A characteristic polynomial for the spin-1/2 XXZ model on an open chain of four sites

The bonds ⟨ij⟩ are 1–2, 2–3, 3–4. H = Σ J [SᵢˣSⱼˣ + SᵢʸSⱼʸ + Δ SᵢᶻSⱼᶻ], in the sector whose total Sᶻ is N below its maximum. Enclose the lowest eigenvalue E₀ for
  (a) N = 2; J = 4; Δ = 1
  (b) N = 2; J = 4 on 2–3 and 8 elsewhere; Δ = 3
  (c) N = 2; J = 4; Δ = 2

Bounds are rounded outwards (lower ones down, upper ones up). Percentages come from the rounded numbers as printed.

(a) Turn sites 1 and 3 by π about z, which reverses the sign of the transverse terms (Marshall). No off-diagonal element is positive, so by Perron–Frobenius some ground state is nonnegative and has every symmetry. Up to the site permutation (1 4)(2 3), and flipping all spins, the amplitudes (with their weights) are ψ₁ on ↓↓↑↑ (2), ψ₂ on ↓↑↓↑ (2), ψ₃ on ↓↑↑↓ (2). The weight w counts the configurations that share an amplitude. H is symmetric for the squared norm Σ wψ², and ⟨H⟩ = Σ wψ(Hψ)/Σ wψ². On the amplitudes, H acts as
  (Hψ)₁ = ψ₁ − 2ψ₂
  (Hψ)₂ = −2ψ₁ − 3ψ₂ − 4ψ₃
  (Hψ)₃ = −4ψ₂ − ψ₃
The sums of the principal minors, size by size, are 1 − 3 − 1 = −3; −7 − 1 − 13 = −21; −9. So q(x) = det(x − H) = x³ + 3x² − 21x + 9 = (x − 3)(x² + 6x − 3). The lowest root is E₀ = −3 − 2√3 ≈ −6.4641.

(b) Now
  (Hψ)₁ = 9ψ₁ − 2ψ₂
  (Hψ)₂ = −2ψ₁ − 15ψ₂ − 8ψ₃
  (Hψ)₃ = −8ψ₂ − 9ψ₃
The minors add to 9 − 15 − 9 = −15; −139 − 81 + 71 = −149; 675. So q(x) = x³ + 15x² − 149x − 675.

Expand about a whole number just below the spectrum: q(−21 + u) = u³ − 48u² + 544u − 192. The roots u are real because H is Hermitian, and positive because the signs alternate. With cₖ the coefficient of uᵏ, Σ 1/u = −c₁/c₀ and Σ 1/u² = (c₁² − 2c₀c₂)/c₀², and each sum exceeds the term of the lowest root. Σ 1/u = 17/6 gives E₀ ≥ −20.6471 (Newton's step), and Σ 1/u² = (544² − 2·192·48)/192² gives E₀ ≥ −21 + 192/√277504 ≥ −20.6356. The quotient of the sums is a weighted mean of the roots, so E₀ ≤ −21 + 544·192/277504 ≤ −20.6236. The trial state ψ = (1, 12, 8) has Hψ = (−15, −246, −168) and ⟨H⟩ = (−30 − 5904 − 2688)/(2 + 288 + 128) = −4311/209 ≤ −20.6267.

Hence −20.6356 ≤ E₀ ≤ −20.6267, a gap of 0.16% of the trial energy's depth below the best unsymmetrized configuration (at −15). Numerically (uncertified) E₀ ≈ −20.63542, so the upper bound has 98% of the slack.

(c) Now
  (Hψ)₁ = 2ψ₁ − 2ψ₂
  (Hψ)₂ = −2ψ₁ − 6ψ₂ − 4ψ₃
  (Hψ)₃ = −4ψ₂ − 2ψ₃
The minors add to 2 − 6 − 2 = −6; −16 − 4 − 4 = −24; 0. So q(x) = x³ + 6x² − 24x = x(x² + 6x − 24). The lowest root is E₀ = −3 − √33 ≈ −8.7446.